Enclosing the natural occupation numbers of triphenylene

Triphenylene, C₁₈H₁₂, has the SMILES c1ccc2c(c1)c1ccccc1c1ccccc21, whose order numbers its heavy atoms. It is held planar, with these (y, z) in Å and their images under y → −y: C1 (0.70, 3.70), C3 (−1.38, 2.50), C4 (−0.71, 1.26), C7 (1.44, −0.01), C8 (2.86, −0.05), C9 (3.56, −1.25), C10 (2.86, −2.46), C11 (1.47, −2.45), C12 (0.73, −1.24). Hydrogens lie on the outer bisectors, with C–H = 1.09 Å. Ĥ is the Coulomb Hamiltonian of 4 of its 18 valence π electrons (116 electrons in all are frozen) in 11 orbitals: π₈² π₉² of Hartree–Fock (RHF) in 6-31G, and the 9 virtual π combinations closest to the STO-3G space. Its rounded integrals define a finite-basis problem, not the continuum one. Energies are in mEh, with totals counted from E(RHF) = −688.417 Eh. The Fock levels are π₈ −284 (12% each on C16 and C9), π₉ −283 (13% each on C4 and C5), π₁₀ 163, π₁₁ 163, π₁₂ 205, π₁₃ 274 (12% each on C17 and C8), π₁₄ 276 (14% each on C3 and C6), π₁₅ 298, π₁₆ 437 (11% each on C16 and C9), π₁₇ 440 (13% each on C1 and C2) and π₁₈ 535 (11% each on C4 and C5). Percentages are uncertified weights of orbitals on atoms and, below, of vectors in excitations i → a of the RHF determinant (only the largest are listed).

ψ is the lowest of 620 ¹A₁ states (in C₂v), and n₁ ≥ … ≥ n₁₁ are the eigenvalues of its spin-summed one-electron density matrix. Given sharp floors L under its energy and β under the next level, bound them from the energies E and occupations of trial states φ: Ritz vectors in the Hartree–Fock determinant's Krylov spaces. Bounds are rounded outwards. Widths are taken from the printed bounds; other table entries, intermediate steps and diagnostics use unrounded values.

As an exception, sums of occupations come from their rounded bounds. The margin (±) from Weyl's inequality is rounded up.

The second ¹A₁ level (48% π₈ → π₁₀), rounded down, is β = 246. A verified Cholesky factorization of Ĥ − β plus a rank-one term proves that only ψ lies below it (this step needs the whole matrix, and is not timed below). A converged Temple bound gives L ≈ −17.1923. By Eckart, the angle between φ and ψ has sin²θ ≤ (E − L)/(β − L). Half of any orbital's occupation is a probability, sin²α, and no measurement separates two states by more than their angle, so α moves by at most θ. By min–max this holds for each n_k.

Krylov 4 lies 0.060236 above L, so θ ≤ arcsin √(0.060236/263.192) ≈ 0.01513. Its n₃ = 0.0114 has α = 0.0757, so ψ's lies between 2 sin²(0.0757 − θ) and 2 sin²(0.0757 + θ), in [0.0073, 0.0165]. Its n₂ = 1.9800 has α = 1.4706, so ψ's lies between 2 sin²(1.4706 − θ) and 2 sin²(1.4706 + θ), in [1.973, 1.986]. Weyl's inequality with the trace distance gives only n₃ = 0.0114 ± 0.0303, which does not even prove it positive. The last column divides by the uncertified true n₃ = 0.0124.
φ | dimension | ms to find φ | E − L | θ ≤ | true θ (uncertified) | n₂ of φ | of ψ | n₃ of φ | of ψ | width/n₃
RHF | 1 | <0.1 | 17.2 | 0.259 | 0.14 | 2 | [1.869, 2] | 0 | [0, 0.131] | 11
Krylov 2 | 2 | 0.9 | 1.65 | 0.0793 | 0.046 | 1.9850 | [1.945, 2] | 0.0061 | [0, 0.036] | 2.9
Krylov 4 | 4 | 1 | 0.0602 | 0.0152 | 0.010 | 1.9800 | [1.973, 1.986] | 0.0114 | [0.0073, 0.0165] | 0.74
Krylov 6 | 6 | 2 | 0.00415 | 0.00397 | 0.0032 | 1.9796 | [1.9780, 1.9813] | 0.0124 | [0.0111, 0.0137] | 0.21
Krylov 8 | 8 | 2 | 0.000553 | 0.00146 | 0.0012 | 1.9796 | [1.9790, 1.9803] | 0.0124 | [0.01199, 0.01291] | 0.074

With Krylov 8's θ ≤ 0.00146:
occupation | φ's natural orbital | in φ | α | in ψ
n₁ | 100% π₉ | 1.9798 | 1.4701 | [1.9792, 1.9804]
n₂ | 100% π₈ | 1.9796 | 1.4697 | [1.9790, 1.9803]
n₃ | 96% π₁₁ | 0.0124 | 0.0790 | [0.01199, 0.01291]
n₄ | 96% π₁₀ | 0.0123 | 0.0787 | [0.01189, 0.01281]
n₅ | 87% π₁₅ | 0.0048 | 0.0489 | [0.00449, 0.00506]
n₆ | 70% π₁₂ | 0.0033 | 0.0407 | [0.00307, 0.00356]
n₇ | 96% π₁₃ | 0.0033 | 0.0407 | [0.00307, 0.00355]
n₈ | 67% π₁₄ | 0.0030 | 0.0386 | [0.00276, 0.00322]
n₉ | 99% π₁₆ | 0.0005 | 0.0162 | [0.00043, 0.00063]
n₁₀ | 97% π₁₇ | 0.0005 | 0.0158 | [0.00041, 0.00060]
n₁₁ | 85% π₁₈ | 0.0004 | 0.0136 | [0.00029, 0.00046]

The weak occupations, from n₃ on, add up to [0.0384, 0.0428], while 4 less the others gives [0.0393, 0.0418]. No occupation is proved to lie between 0.02 and 1.98, a common rule for choosing active orbitals, and n₁ and n₂ remain undecided. Lowering L by 0.1 would widen n₃ to [0.007, 0.020], by 1 to [0.0006, 0.0393] and by 10 to [0, 0.144].